Ground state of a quantum graph with one independent loop and five Dirichlet ends

The wires are AB, AD, BC, CD, CE, CF, AO, BO, DO, FO, FO of length 1. On each, the Hamiltonian is −d²/dx². At an end marked O, ψ = 0. At the vertices A to F, ψ is continuous and its outgoing slopes add up to zero. Bound the lowest level λ₁.

Bounds are rounded outwards (lower ones down, upper ones up), and the tabulated energies are rounded up. Gaps come from the printed bounds.

The total length is 11, and cutting CE would isolate a part from O, so rearrangement onto an interval with one free end gives λ₁ ≥ π²/484 ≥ 0.0203.

The torsion function w solves −w″ = 1. Its vertex values, named after the vertices, obey Σ(own − neighbour's)/ℓ = Σℓ/2, summed over a vertex's wires, of lengths ℓ:

6A − 2B − 2D = 3
−2A + 6B − 2C = 3
−B + 4C − D − E − F = 2
−2A − 2C + 6D = 3
−2C + 2E = 1
−2C + 6F = 3

So (A, B, C, D, E, F) = (69, 75, 99, 75, 118, 52)/38.

wire | ℓ | w, with x from the first end | maximum | ∫w | ∫w²
AB | 1 | 69/38 + 25x/38 − x²/2 | 2.032 at x = 25/38 | 1.978 | 3.916
AD | 1 | 69/38 + 25x/38 − x²/2 | 2.032 at x = 25/38 | 1.978 | 3.916
BC | 1 | 75/38 + 43x/38 − x²/2 | 99/38 at C | 2.373 | 5.665
CD | 1 | 99/38 − 5x/38 − x²/2 | 99/38 at C | 2.373 | 5.665
CE | 1 | 99/38 + x − x²/2 | 59/19 at E | 2.939 | 8.658
CF | 1 | 99/38 − 14x/19 − x²/2 | 99/38 at C | 2.070 | 4.414
AO | 1 | 69/38 − 25x/19 − x²/2 | 69/38 at A | 0.991 | 1.259
BO | 1 | 75/38 − 28x/19 − x²/2 | 75/38 at B | 1.070 | 1.471
DO | 1 | 75/38 − 28x/19 − x²/2 | 75/38 at D | 1.070 | 1.471
FO | 1 | 26/19 − 33x/38 − x²/2 | 26/19 at F | 0.768 | 0.747
FO | 1 | 26/19 − 33x/38 − x²/2 | 26/19 at F | 0.768 | 0.747

For a positive function, the least value of −w″/w is a lower bound (Barta), so λ₁ ≥ 1/max w ≥ 0.3220. As a trial state, w gives λ₁ ≤ ∫w/∫w² ≈ 18.38/37.93, at most 0.4846.

A bound on λ₂ comes from the trace of the Green function. Between vertices it is the inverse R of the conductance matrix, and 114R has the lower triangle

A: 54
B: 24 55
C: 18 27 63
D: 24 17 27 55
E: 18 27 63 27 177
F: 6 9 21 9 21 45

Setting ψ = 0 at all vertices lowers no level, and reduces Σ1/λₙ by T = Σℓ(Rᵤᵤ + Rᵤᵥ + Rᵥᵥ)/3 = (133 + 133 + 145 + 145 + 303 + 129 + 54 + 55 + 55 + 45 + 45)/342 = 69/19. It leaves the lowest levels π² and π². So 1/λ₁ ≤ T + 1/π², or λ₁ ≥ 0.2678, and 1/λ₂ ≤ T + 2/π² − 1/0.4846, or λ₂ ≥ 0.564.

With more digits, the energy of w is 18.377/37.929 ≈ 0.4845, and its variance is 11/37.929 − 0.4845² ≈ 0.0553. Temple's bound is 0.4845 − 0.0553/(0.564 − 0.4845), which leaves nothing. Each further step solves −v″ = w and replaces w by v. The table gives its energy and variance, and Temple's bound both with λ₂ ≥ 0.564 and with λ₂ ≥ 1.46, which an exact count of levels proves.

step | upper | variance | lower, with 0.564 | with 1.46 | smaller gap/upper | time so far
1 | 0.48453 | 0.0553 | no bound | 0.4278 | 12% | <1 ms
2 | 0.471672 | 0.000971 | 0.46115 | 0.47068 | 0.21% | 2 ms
3 | 0.471065402 | 5.875×10⁻⁵ | 0.470433 | 0.471005 | 0.013% | 3 ms
4 | 0.4710207 | 4.762×10⁻⁶ | 0.4709694 | 0.4710158 | 0.0010% | 4 ms